The vertical singlet–triplet gap of CN₂, by partitioning

CN₂ is linear, in the order N–C–N along z. It has N–C = 1.23 Å. Ĥ is the Coulomb Hamiltonian of 8 electrons (12 more are frozen) in 9 orbitals: 3σu² 1πu⁴ 1πg² of Hartree–Fock (ROHF) in cc-pVDZ, and the 4 virtual combinations closest to the STO-3G space. Its rounded integrals define a finite-basis problem, not the continuum one. Energies are in mEh, with totals counted from E(ROHF) = −146.659 Eh. The spin-averaged Fock levels are 3σu −621 (92% on N), 1πu −571 (52% on N), 1πg −246 (100% on N), 2πu 320 (52% on C), 5σg 548 (54% on C) and 4σu 1244. Percentages are uncertified weights of orbitals on sets of like atoms and, below, of vectors in excitations i → a of the ROHF determinant (only the largest are listed). The active orbitals are then relaxed to minimize the mean energy of the two states below (CASSCF), and keep their names.

Bound G = E(triplet) − E(singlet) between the lowest states of each spin in these orbitals (labels in D₂h), from growing sets of perturbatively selected configurations. Bounds are rounded outwards. Widths are taken from the printed bounds; other table entries, intermediate steps and diagnostics use unrounded values.

As an exception, the bounds on G come from the printed bounds on the two energies. The Ritz bound U is rounded up.

Each set starts from the heaviest configuration in its spin's lowest state, as found by an untimed diagonalization. The kept configurations give a Ritz bound U, with residual r. Replacing Ĥ's block among the others by anything smaller gives a lower bound, as a small Schur complement. Two choices are a flat floor q, and a scaled diagonal U + κ(D − U), with D each configuration's mean energy. The best q and κ are found from that whole block, and proved by Cholesky factorizations. For small r, the scaled bound is usually about U − e₂/κ, where e₂ = Σr²/(D − U) is the second-order correction.

The singlet (726 ¹Ag states) starts from another filling of 1πg². Left outside is a state that is 89% other fillings of 1πg², too low for a useful κ. With a residual norm of 471.93 and q = −91, the flat bound is −17.53 − √(73.47² + 471.93²) ≈ −495.2.
kept | ms | U | ‖r‖ | q | flat bound | e₂ | κ | scaled bound | state that limits κ
1 | 82 | 56.0 | 472 | −91 | −495.2 | – | – | – | 89% other fillings of 1πg²
5 | 160 | −18.5 | 373 | 258 | −329.1 | 104 | 0.38 | −283.8 | 40% 1πu² → 1πg²
18 | 150 | −69.1 | 253 | 284 | −269.9 | 35.7 | 0.44 | −208.8 | 38% 1πu² → 1πg²
59 | 160 | −98.7 | 141 | 448 | −151.4 | 9.25 | 0.58 | −119.6 | 57% 1πu → 2πu
149 | 170 | −107.1 | 73.2 | 920 | −113.5 | 1.93 | 0.72 | −110.2 | 41% 3σu² → 2πu²
328 | 320 | −108.81 | 22.2 | 962 | −109.33 | 0.140 | 0.77 | −109.01 | 35% 1πu² → 5σg²
With 149 kept, the scaled bound is 1.2 under the uncertified −108.950, and the flat one 4.5. Plain U − e₂ is no bound: with 18 kept it gives −104.8, above that −108.950.

The triplet (950 ³B₁g states) starts from ROHF's occupations. Its largest second-order terms are 136 (1πu → 2πu), 39.0 (1πu² → 2πu²) and 26.2 (1πu² → 1πg²). With a residual norm of 477.08 and q = 188, the flat bound is 95.14 − √(92.86² + 477.08²) ≈ −390.9.
kept | ms | U | ‖r‖ | q | flat bound | e₂ | κ | scaled bound | state that limits κ
1 | 320 | 2.3 | 477 | 188 | −390.9 | 266 | 0.28 | −357.6 | 39% 1πu² → 1πg²
7 | 320 | −65.9 | 379 | 207 | −333.8 | 109 | 0.37 | −276.3 | 40% 1πu² → 1πg²
21 | 330 | −122.0 | 247 | 383 | −224.8 | 33.5 | 0.61 | −175.7 | 40% 1πu² → 2πu²
69 | 320 | −144.7 | 140 | 383 | −200.4 | 9.05 | 0.65 | −161.0 | 38% 1πu² → 2πu²
187 | 380 | −151.4 | 76.8 | 823 | −158.5 | 2.11 | 0.75 | −154.5 | 8.6% 3σu² → 2πu²
430 | 660 | −153.36 | 19.4 | 840 | −153.80 | 0.106 | 0.79 | −153.51 | 36% 3σu² 1πu → 1πg² 2πu
With 187 kept, the scaled bound is 1.0 under the uncertified −153.471, and the flat one 5.0. Ignoring the signs outside the kept 187, as Gershgorin's discs do, would cut κ from 0.75 to 0.12.

Factorizations show that no other symmetry of either spin in this space falls below its bound. Row by row, with the better lower bound, G lies in [−413.6, 497.5], [−257.8, 217.9], [−106.6, 86.8], [−62.3, −25.1], [−47.4, −41.2] and [−44.70, −44.35]. The last is [−1.2164, −1.2068] eV, with a width of 0.79% of the uncertified |G| = 44.52 mEh. In this space the triplet is lower, as row 4 is the first to show.

Varying N–C, with new orbitals and about 45% kept:
N–C | singlet | energy | triplet | energy | G
1.10 Å | ¹Ag, 92% other fillings of 1πg² | [−31.598, −31.521] | ³B₁g, 91% ROHF's occupations | [−74.846, −74.789] | [−43.325, −43.191]
1.23 Å | ¹Ag, 89% other fillings of 1πg² | [−109.01, −108.81] | ³B₁g, 88% ROHF's occupations | [−153.51, −153.36] | [−44.70, −44.35]
1.40 Å | ¹Ag, 83% other fillings of 1πg² | [−51.35, −50.59] | ³B₁g, 82% ROHF's occupations | [−98.45, −98.00] | [−47.86, −46.65]
1.50 Å | ¹Ag, 79% other fillings of 1πg² | [10.9, 12.6] | ³B₁g, 77% ROHF's occupations | [−37.49, −36.57] | [−50.09, −47.47]

So G falls at each step up to 1.40 Å.